Critical couplings of the tail 1/r⁴ − 1/r⁸ outside a hard core, from Birman–Schwinger traces

In the continuum in three dimensions, H = −∇² − g v(r) (ħ = 1, mass ½), with v(r) = 1/r⁴ − 1/r⁸ outside a hard core at r = 1, where the wavefunction vanishes. Bound states with ℓ = 0 appear at couplings g₁ < g₂ < …. Bound the first two from the sums Tₙ = Σⱼ gⱼ⁻ⁿ, then repeat for ℓ = 1 and for ℓ = 2.

Bounds are rounded outwards (lower ones down, upper ones up). Percentages come from the printed numbers.

At zero energy the decaying radial function is f/r, with f″ = −g v f and f(∞) = 1. It fits the core when the Jost function D(g) = f(1) vanishes. In f = Σ(−g)ⁿfₙ, with f₀ = 1, the step from v fₙ to fₙ₊₁ turns r^(−p) into r^(2−p)/((p − 2)(p − 1)). With D = Σ(−g)ⁿdₙ:

v f₀ = 1/r⁴ − 1/r⁸
f₁ = 1/(6r²) − 1/(42r⁶)
d₁ = 1/6 − 1/42 = 1/7 ≈ 0.1428571
v f₁ = 1/(6r⁶) − 4/(21r¹⁰) + 1/(42r¹⁴)
f₂ = 1/(120r⁴) − 1/(378r⁸) + 1/(6552r¹²)
d₂ = 1/120 − 1/378 + 1/6552 = 41/7020 ≈ 0.005840456
v f₂ = 1/(120r⁸) − 83/(7560r¹²) + 55/(19656r¹⁶) − 1/(6552r²⁰)
f₃ = 1/(5040r⁶) − 83/(831600r¹⁰) + 11/(825552r¹⁴) − 1/(2240784r¹⁸)
d₃ = 1/5040 − 83/831600 + 11/825552 − 1/2240784 = 120221/1078377300 ≈ 0.0001114832
d₄ ≈ 1.227946×10⁻⁶, d₅ ≈ 8.792404×10⁻⁹, d₆ ≈ 4.418215×10⁻¹¹

Decimals are shown rounded, and later steps use unrounded values. D is the determinant Π(1 − g/gⱼ) of a positive kernel, so T₁ = d₁, T₂ = d₁T₁ − 2d₂, and so on by Newton's identities:

T₂ = 1/49 − 41/3510 = 1501/171990 ≈ 0.008727252
T₃ = 1501/1203930 − 41/49140 + 120221/359459100 = 469808/629053425 ≈ 0.0007468491
T₄ ≈ 0.000106692732 − 0.000050971127 + 0.000015926178 − 4.911785×10⁻⁶ ≈ 0.00006673600
T₅ ≈ 6.013258×10⁻⁶, T₆ ≈ 5.428037×10⁻⁷

Positivity means Tₙ^(−1/n) < g₁ < Tₙ₋₁/Tₙ. By Bonferroni's inequalities, the first zero of D cut off at order n is a lower bound for odd n and an upper one for even n. A validated node count gives 11.0722943 < g₁ < 11.0722944, and brackets give each printed bound's relative error, from the middle of that interval.

n | Tₙ^(−1/n) | Tₙ₋₁/Tₙ | zero at order n
1 | 7.0 (37%) | none | 7.0 (37%)
2 | 10.70 (3.4%) | 16.4 (48%) | none
3 | 11.021 (0.46%) | 11.69 (5.6%) | 10.76 (2.8%)
4 | 11.0639 (0.076%) | 11.20 (1.2%) | 11.102 (0.27%)
5 | 11.0707 (0.014%) | 11.099 (0.24%) | 11.0706 (0.015%)
6 | 11.07200 (0.0027%) | 11.0782 (0.053%) | 11.072362 (0.00061%)

Four traces also define a 2×2 Ritz problem, (T₁ − gT₂)(T₃ − gT₄) = (T₂ − gT₃)², or g² − 122.4022g + 1239.043 = 0. Its roots G₁ ≈ 11.1358 and G₂ ≈ 111.27 give g₁ ≤ 11.136, 2.0 times closer than T₃/T₄, and g₂ ≤ 111.3. Taking G₂⁻⁴ ≈ 6.52×10⁻⁹ out of T₄ raises that trace's bound from 11.06394 to g₁ ≥ 11.06421, which removes 3.2% of its error. Taking G₁⁻² ≈ 0.0080641 out of T₂ gives g₂ ≥ 38.8, which is 19% below the node count's g₂ ≈ 47.679.

For ℓ = 1, the divisor is (p − 2)(p + 1):
v f₀ = 1/r⁴ − 1/r⁸
f₁ = 1/(10r²) − 1/(54r⁶)
d₁ = 1/10 − 1/54 = 11/135 ≈ 0.08148148
v f₁ = 1/(10r⁶) − 16/(135r¹⁰) + 1/(54r¹⁴)
f₂ = 1/(280r⁴) − 2/(1485r⁸) + 1/(9720r¹²)
d₂ = 1/280 − 2/1485 + 1/9720 = 871/374220 ≈ 0.002327508
v f₂ = 1/(280r⁸) − 409/(83160r¹²) + 31/(21384r¹⁶) − 1/(9720r²⁰)
f₃ = 1/(15120r⁶) − 409/(10810800r¹⁰) + 31/(5089392r¹⁴) − 1/(3674160r¹⁸)
d₃ = 1/15120 − 409/10810800 + 31/5089392 − 1/3674160 = 54427/1594979100 ≈ 0.00003412396
d₄ ≈ 3.050240×10⁻⁷
T₂ = 121/18225 − 871/187110 = 5569/2806650 ≈ 0.001984216
T₃ = 5569/34445250 − 871/4592700 + 54427/531659700 ≈ 0.00007439995
T₄ ≈ 6.062218×10⁻⁶ − 4.618279×10⁻⁶ + 2.780471×10⁻⁶ − 1.220096×10⁻⁶ ≈ 3.004314×10⁻⁶
Then g² − 228.1767g + 4990.198 = 0, so 24.020 ≤ g₁ ≤ 24.51 and, from T₂, 56.0 ≤ g₂ ≤ 204.

For ℓ = 2, the divisor is (p − 2)(p + 3):
v f₀ = 1/r⁴ − 1/r⁸
f₁ = 1/(14r²) − 1/(66r⁶)
d₁ = 1/14 − 1/66 = 13/231 ≈ 0.05627706
v f₁ = 1/(14r⁶) − 20/(231r¹⁰) + 1/(66r¹⁴)
f₂ = 1/(504r⁴) − 5/(6006r⁸) + 1/(13464r¹²)
d₂ = 1/504 − 5/6006 + 1/13464 = 751/612612 ≈ 0.001225898
v f₂ = 1/(504r⁸) − 29/(10296r¹²) + 101/(111384r¹⁶) − 1/(13464r²⁰)
f₃ = 1/(33264r⁶) − 29/(1544400r¹⁰) + 101/(29628144r¹⁴) − 1/(5574096r¹⁸)
d₃ = 1/33264 − 29/1544400 + 101/29628144 − 1/5574096 ≈ 0.00001451453
d₄ ≈ 1.087630×10⁻⁷
T₂ = 169/53361 − 751/306306 = 16871/23585562 ≈ 0.0007153105
T₃ = 16871/419097294 − 751/10885644 + 6119987/140548508100 ≈ 0.00001480921
T₄ ≈ 8.334190×10⁻⁷ − 8.768979×10⁻⁷ + 8.168351×10⁻⁷ − 4.350519×10⁻⁷ ≈ 3.383043×10⁻⁷
Then g² − 372.3840g + 14186.65 = 0, so 41.46 ≤ g₁ ≤ 43.1 and, from T₃, 75 ≤ g₂ ≤ 330.

In these two cases node counts give g₁ ≈ 24.092 and 41.753, and g₂ ≈ 73.735 and 104.45, so g₂/g₁ goes from 4.31 to 3.06 and 2.50. Bargmann's 1/T₁ now falls short of g₁ by 49% and 57%, and T₂^(−1/2) by 6.8% and 10%. These intervals don't order the second ℓ = 0 level and the first ℓ = 2 level, which the node count puts at g ≈ 47.679 and 41.753.